Is there a gap in a qutrit chain with the move 02 ↔ 11 ↔ 20?

Each site of an infinite chain has the states |0⟩, |1⟩, |2⟩, and H = Σhᵢ, where hᵢ acts on 2 consecutive sites as P₁ + (1/2)P₂, with orthogonal projectors on
P₁: 2|02⟩ − 3|11⟩ + |20⟩
P₂: the span of |01⟩, |22⟩
Bound Δ, the infimum of the positive spectrum over all finite defects and domain walls between zero-energy states.

All bounds are rounded outwards (lower ones down, upper ones up). The percentage width comes from the printed bounds, as does the percentage after “at least”, which is rounded down.

The moves conserve the count N(1) + 2N(2). Up to period 3, the repeating patterns on which no term acts are 0 and 12.

Upper bounds. H maps a finite defect in such patterns only to other shapes and positions of it, and any positive level among these is at least Δ (z is the Bloch phase per step, tried at ±1). A search of hundreds of defects for low levels gave these examples:
- …000 2 000… and …000 11 000… form a closed class, which travels in steps of 1. On it 14H = [[5+2z+2z⁻¹,−6−3z⁻¹], [−6−3z,16]]. At z = −1 the lowest level is (17 − 3√29)/28 ≤ 0.03017.
- …1212 0 2121…, …2121 1 1212…, …2121 02 2121… and …1212 20 1212… form a closed class, which travels in steps of 2. On it 14H = [[5,−3−6z⁻¹,2,2], [−3−6z,18,−6,−3z], [2,−6,11,0], [2,−3z⁻¹,0,15]]. At z = 1 the lowest level is at most 0.02075, a root of 392x⁴ − 1372x³ + 1438x² − 463x + 9.
- …1212 2 000… reaches more than 1000 shapes. Keeping 3, 10, 40, 200, 1000 of them, always adding the narrowest neighbour (widths up to 2, 4, 5, 8, 16), and minimizing ⟨H²⟩/⟨H⟩, which ignores zero modes, gives Δ ≤ 0.430, 0.140, 0.0914, 0.0283, 0.00763.

On 3 sites, h₁+h₂ splits the strings on which it acts into connected classes:
001 (and 5 more with this spectrum): 1/2
002 011 020 110 200: [[4,−6,2,0,0], [−6,16,−3,0,0], [2,−3,5,−6,2], [0,0,−6,9,−3], [0,0,2,−3,1]]/14, characteristic polynomial x²(196x³ − 490x² + 325x − 33), eigenvalues 0 (×2), 0.123, 0.971, 1.41
021 102 111 120 201: [[4,0,−6,0,2], [0,4,−6,2,0], [−6,−6,18,−3,−3], [0,2,−3,1,0], [2,0,−3,0,8]]/14, characteristic polynomial x²(392x³ − 980x² + 608x − 101), eigenvalues 0 (×2), 0.273, 0.568, 1.66
022 112 202 211 220: [[11,−6,2,0,0], [−6,9,−3,0,0], [2,−3,5,−6,2], [0,0,−6,9,−3], [0,0,2,−3,8]]/14, characteristic polynomial x(x − 1)(392x³ − 784x² + 412x − 63), eigenvalues 0, 0.288, 0.438, 1, 1.27
222: 1

Lower bounds. Let εₘ be the least nonzero level of m consecutive terms with open ends. Terms more than 1 apart commute, so their products are ≥ 0, and ‖h‖ ≤ 1. Squaring the block and adding its translates, as Knabe did, then gives Δ ≥ (mεₘ − 1)/(m − 1), which no length below makes positive. More flexibly, a semidefinite program makes Σᵢⱼhᵢhⱼ/(m − |i − j|) − γΣhᵢ/m + Y⊗1 − 1⊗Y ≥ 0 on the block, where Y acts on the excited states of m − 1 terms, within each class of strings that they connect. Over all translates Y cancels and only distant products are missing, so H² ≥ γH and Δ ≥ γ.
m | largest matrix | εₘ ≥ | in the class of | unknowns in Y | γ | seconds
2 | 5 | 0.1233 | 002 | 3 | fails (≈ −0.38) | 0.03
3 | 15 | 0.00940 | 0022 | 29 | fails (≈ −0.073) | 0.05
4 | 29 | 0.00894 | 00022 | 245 | fails (≈ −0.011) | 0.1
5 | 87 | 0.00826 | 002212 | 1751 | 0.00459 | 4
6 | 181 | 0.00789 | 0002221 | – | not run | 0.2

What mattered at m = 5. Each version of that inequality is limited by a worst block state (uncertified), whose products at distance 0, 1, … add up to about the best γ, in units of its energy. With Y = 0 it has 40, 37, 22, 1, <1% of its energy on successive terms, whereas Y forces equal shares.
version | % of its energy in the leading parts of h | products by distance | γ
Y = 0 | P₂: 60, P₁: 40 | 0.702, −0.869, 0.006, 0.002, 0.0001 | none
no products beyond distance 1 | P₁: 59, P₂: 41 | 0.796, −0.884 | none
full | P₂: 63, P₁: 37 | 0.6833, −0.6906, 0.0099, 0.0017, 0.0003 | 0.00459

So 0.00459 ≤ Δ ≤ 0.00763, a width of 40% of the upper bound. The level ε₆ exceeds Δ by at least 3.4%.